Pairing of 4 active electrons in shells of a circular disc: quasi-spin bounds

Above six frozen levels, the model keeps four levels at ε = 0, 1.3, 1.7, 1.9 (in model units), with room for Ω = 2, 2, 1, 2 time-reversed pairs. All 4 electrons are paired (seniority 0). With p_j pairs in level j, and S₊ = Σ S_j₊ creating a pair in any state,
H = 2.6 p₂ + 3.4 p₃ + 3.8 p₄ − G S₊S₋, G = 0.8.
Bound the lowest energy E in this sector.

Bounds are rounded outwards (lower ones down, upper ones up), and the terms that go into them to the safe side. Gaps come from the printed numbers, unless stated otherwise.

The levels are quasi-spins 1, 1, 1/2, 1, with S_j₊S_j₋ = p_j(Ω_j − p_j + 1). The Fermi sea p = (2, 0, 0, 0) gives E ≤ 0 − 0.8·(2·1) = −1.6. The total quasi-spin is ≤ 7/2, so its Casimir gives S₊S₋ ≤ 2·6 = 12 and E ≥ 0 − 0.8·12 = −9.6. The state φ that attains 12 fills each level to 2/7, and has energy (2/7)·16.2 − 9.6 ≤ −4.97.

Cooper pairs as bosons. Since p_j ≥ S_j₊S_j₋/Ω_j, Cauchy–Schwarz shows that each pair has at least the energy z, for any z < 0 with G Σ Ω_j/(2ε_j − z) ≤ 1. At z = −3.763 that sum is 0.8·(2/3.763 + 2/6.363 + 1/7.163 + 2/7.563) < 1, so E ≥ 2·(−3.763) ≥ −7.53.

Cauchy–Schwarz. With weights w = 0.388, 0.269, 0.119, 0.224 of sum 1, S₊S₋ ≤ Σ S_j₊S_j₋/w_j, so H ≥ Σ f_j(p_j) with convex f_j:
f₁ = −(0.8/0.388) p(3 − p), increments −4.12, 0
f₂ = 2.6 p − (0.8/0.269) p(3 − p), increments −3.35, 2.60
f₃ = 3.4 p − (0.8/0.119) p(2 − p), increments −3.32
f₄ = 3.8 p − (0.8/0.224) p(3 − p), increments −3.34, 3.80
The 2 smallest increments end at −3.35 (next: −3.34) and give p = (1, 1, 0, 0), so E ≥ −4.124 − 3.348 + 0 + 0 ≥ −7.48.

Barta. No off-diagonal element of H is positive, so E is at least the least local energy Hψ/ψ of any ψ > 0. With the amplitude Π x_j^p_j on each placement of the 2 pairs, Hψ/ψ = Σ 2ε_j p_j − G[2 + (Σ p_j/x_j)(Σ (Ω_j − p_j) x_j)]. For x = 1, 0.591, 0.525, 0.498, the five lowest of the 9 fillings p and the highest are
(0, 2, 0, 0): 5.2 − 0.8·(2 + 3.3841·3.521) ≥ −5.933
(2, 0, 0, 0): 0 − 0.8·(2 + 2·2.703) ≥ −5.925
(0, 1, 1, 0): 6 − 0.8·(2 + 3.5969·3.587) ≥ −5.922
(0, 0, 1, 1): 7.2 − 0.8·(2 + 3.9128·3.68) ≥ −5.920
(0, 0, 0, 2): 7.6 − 0.8·(2 + 4.0161·3.707) ≥ −5.911
(1, 0, 0, 1): 3.8 − 0.8·(2 + 3.0081·3.205) ≥ −5.513
So E ≥ −5.933.

Two-level pieces. Write H as a sum of three pieces, each with one step of the spectrum and a share of G, so that E is at least the sum of their minima. With q pairs above level k, a piece is tridiagonal in q, for two quasi-spins that Perron–Frobenius makes maximal.
k | piece | quasi-spins | q | lowest ≥
1 | 2.6 q − 0.592 S₊S₋ | 1, 5/2 | 0 to 2 | −4.027
2 | 0.8 q − 0.152 S₊S₋ | 2, 3/2 | 0 to 2 | −1.357
3 | 0.4 q − 0.056 S₊S₋ | 5/2, 1 | 0 to 2 | −0.544
Piece 1 has diagonal (−1.184, −1.544, 0.464) and off-diagonal −0.592·(√10, 4). Shifted by 4.027, its pivots are 2.84, 1.25, 0.0060 > 0.
Piece 2 has diagonal (−0.912, −0.264, 0.992) and off-diagonal −0.152·(√18, 4). Shifted by 1.357, its pivots are 0.445, 0.158, 0.016 > 0.
Piece 3 has diagonal (−0.448, 0.008, 0.688) and off-diagonal −0.056·(4, √10). Shifted by 0.544, its pivots are 0.0960, 0.0293, 0.16 > 0.
Summing all three, E ≥ −5.928.

The projected BCS state (S₁₊ + 0.59 S₂₊ + 0.52 S₃₊ + 0.49 S₄₊)²|0⟩/2! has a squared norm of about 4.72, the t² coefficient of (1 + t)² (1 + 0.3481 t)² (1 + 0.2704 t) (1 + 0.2401 t)². It has ⟨p⟩ ≈ 1.04, 0.457, 0.182, 0.326 and, from unrounded values, Σ 2ε_j⟨p_j⟩ ≤ 3.04365 and ⟨S₊S₋⟩ ≥ 10.97197, so E ≤ 3.04365 − 0.8·10.97197 ≤ −5.7339. Barta's least and greatest local energies Hψ/ψ for a converged ψ > 0 (9 components, 10 ms) give −5.7369 ≤ E ≤ −5.7368, with ⟨p⟩ ≈ 1.04, 0.459, 0.181, 0.324. That upper bound is a gain of 4.1368 on the sea, of which this projected state misses 0.070%.

The column G = 0.8 gives the gap from each lower bound above to −5.7368, as a share of that gain. The other two use their own gains, and retuned, unrounded bounds.
method | G = 0.2 | G = 0.8 | G = 3.2 | time
Casimir | 1005% | 93% | 16% | <1 ms
bosons | 53% | 43% | 9.7% | 60 ms
Cauchy–Schwarz | 3.0% | 42% | 23% | 40 ms
Barta | 63% | 4.7% | 0.14% | 9 ms
two-level pieces | 31% | 4.6% | 0.19% | 20 ms